Is there a complete gap above band 1 of a rectangular lattice with plane group p2mm?

An atom in the infinite continuum has H = −∇² + V with

V = −3 cos x − 1.5 cos 2x cos y.

The coordinates are the phases bᵢ·r of the cell's reciprocal basis, so ∇² = ∂x² + 2∂y², with energies in units of ħ²b₁²/2m. Reciprocal vectors G = (h, j) have integer entries, and |G|² = h² + 2j². Bound Δ = min E₂(k) − max E₁(k), over the whole Brillouin zone of the primitive cell.

Bounds are rounded outwards (lower ones down, upper ones up), and squared distances are rounded up. Percentages and bounds on Δ come from the printed numbers, unless marked “before rounding” or “by slope”.

Term by term, V ≥ v = −(3×1 + 1.5×1) = −4.5. Treated as separate oscillators (uncertified), the wells give Δ ≈ 1.3.

well at (in units of π) | per primitive cell | V | curvatures κ | quanta √(2κ) | lowest level
(0, 0) | 1 | −4.50 | 3.00, 9.00 | 2.45, 4.24 | −1.16
(1/3, 1) | 2 | −2.25 | 1.50, 4.50 | 1.73, 3.00 | 0.12
(1, 0) | 1 | 1.50 | 3.00, 3.00 | 2.45, 2.45 | 3.95

Symmetry and time reversal leave 1/4 of the zone, a quadrilateral with corners Γ = (0, 0), X = (1/2, 0), Y = (0, 1/2) and S = (1/2, 1/2), where |k|² ≤ 3/4. Plane waves up to a cutoff give upper bounds. On the rest H(k) ≥ d(G) = (|G| − |k|max)² − 4.5. If every d exceeds 0.2, subtracting Σ V|G⟩⟨G|V/(d − 0.2) over them (Schur) gives a lower matrix, whose levels below 0.2 are lower bounds at every k. Where a coarse search puts the edges, the two matrices give:

G² up to | waves | least d | E₁ at S | E₂ at Y
4 | 11 | (√6 − 0.866)² − 4.5 ≈ −2.0 | ≤ −1.470, no lower bound | ≤ −1.057, no lower bound
11 | 27 | (√12 − 0.866)² − 4.5 ≈ 2.3 | [−1.781, −1.709] | [−1.180, −1.109]
22 | 51 | (√24 − 0.866)² − 4.5 ≈ 11.8 | [−1.7283, −1.7267] | [−1.12650, −1.12624]
44 | 101 | (√48 − 0.866)² − 4.5 ≈ 32.3 | [−1.727675, −1.727673] | [−1.126381, −1.126380]

With 101 waves, the symmetry points and corners show that Δ ≤ −1.126 + 1.728 = 0.602:

k | levels for V = 0 | E₁ | E₂
Γ | 0, 1 (×2) | [−1.988, −1.987] | [0.064, 0.065]
X | 1/4 (×2) | [−1.987, −1.986] | [0.069, 0.070]
Y | 1/2 (×2) | [−1.729, −1.728] | [−1.127, −1.126]
S | 3/4 (×4) | [−1.728, −1.727] | [−1.125, −1.124]

In between, use that H(k) − |k|² is affine in k. Cut the domain into six cells and freeze the lowest state of each centre. Its energy is at least E₁ and convex in k, so the corners prove E₁ ≤ −1.619:

corners | top Ritz value there
Γ, (0, 1/4), (1/4, 1/4) | −1.968, −1.877, −1.856
Γ, X, (1/4, 1/4) | −1.922, −1.921, −1.874
(0, 1/4), Y, (1/4, 1/4) | −1.870, −1.620, −1.849
(1/4, 1/4), Y, S | −1.808, −1.628, −1.626
(1/4, 1/4), X, (1/2, 1/4) | −1.855, −1.967, −1.876
(1/4, 1/4), (1/2, 1/4), S | −1.849, −1.869, −1.619

For E₂, cut the domain afresh, and in each cell add to the lower matrix a large multiple of the projector on the centre's lowest state. That has rank one, so the least eigenvalue μ is still at most E₂. For any point c, μ − |k − c|² is concave in k, so its least value at the corners bounds the whole cell. With rounded entries this gives E₂ ≥ −1.227:

corners | μ there | c | squared distance to c | least difference
Γ, (0, 1/4), (1/4, 1/4) | 0.063, −0.728, −0.727 | (0.12, 0.25) | 0.140, 0.015, 0.017 | −0.744
Γ, X, (1/4, 1/4) | 0.063, 0.069, −0.734 | (1/4, 1/4) | 0.188, 0.188, 0 | −0.734
(0, 1/4), Y, (1/4, 1/4) | −0.735, −1.226, −0.734 | Y | 0.125, 0, 0.188 | −1.226
(1/4, 1/4), Y, S | −0.801, −1.164, −1.162 | (0.25, 0.5) | 0.125, 0.063, 0.063 | −1.227
(1/4, 1/4), X, (1/2, 1/4) | −0.727, 0.068, −0.726 | (0.37, 0.25) | 0.015, 0.142, 0.017 | −0.743
(1/4, 1/4), (1/2, 1/4), S | −0.735, −0.733, −1.224 | S | 0.188, 0.125, 0 | −1.224

Conversely, E₁ ≥ −1.7276743 at S and E₂ ≤ −1.1263806 at Y, so Δ ≤ 0.6012937. The slack is the distance to that, as a share of its size. Now bisect the worst cell repeatedly, each half keeping its parent's bound if that is better. Here the corner values and distances aren't rounded. For comparison, the last column uses only that √(E + 4.5) has slope at most 1 in k, with at least as many cells.

cells | max E₁ ≤ | min E₂ ≥ | Δ ≥ | slack | time | Δ ≥, by slope
2 + 2 | −1.514 | −1.301 | 0.213 | 65% | 13 ms | −2.631
6 + 6 | −1.619 | −1.226 | 0.393 | 35% | 53 ms | −1.237
24 + 24 | −1.704 | −1.147 | 0.557 | 7.4% | 0.3 s | −0.211
100 + 100 | −1.7264 | −1.1271 | 0.5993 | 0.33% | 1.2 s | 0.279
400 + 400 | −1.7276676 | −1.1263808 | 0.6012868 | 0.0011% | 4.5 s | 0.484

So 0.6012868 ≤ Δ ≤ 0.6012937, and the gap is complete. Before rounding, the cutoff's uncertainty in the two levels behind the upper bound makes up 7.6% of this interval. Discarding the cells whose bounds rule them out puts the maximum within 0.12 of S and the minimum within 0.0049 of Y, up to symmetry, so the gap is indirect. The oscillator estimate is about 2.2 times the gap.

The same proof at other depths gives:

V scaled by | max E₁ | min E₂ | Δ
0.25 | [0.279, 0.281] | [0.281, 0.283] | [0.000, 0.004]
0.5 | [−0.324, −0.320] | [−0.139, −0.137] | [0.181, 0.187]
0.75 | [−1.002, −0.998] | [−0.619, −0.617] | [0.379, 0.385]
1 | [−1.7276743, −1.7276676] | [−1.1263808, −1.1263806] | [0.6012868, 0.6012937]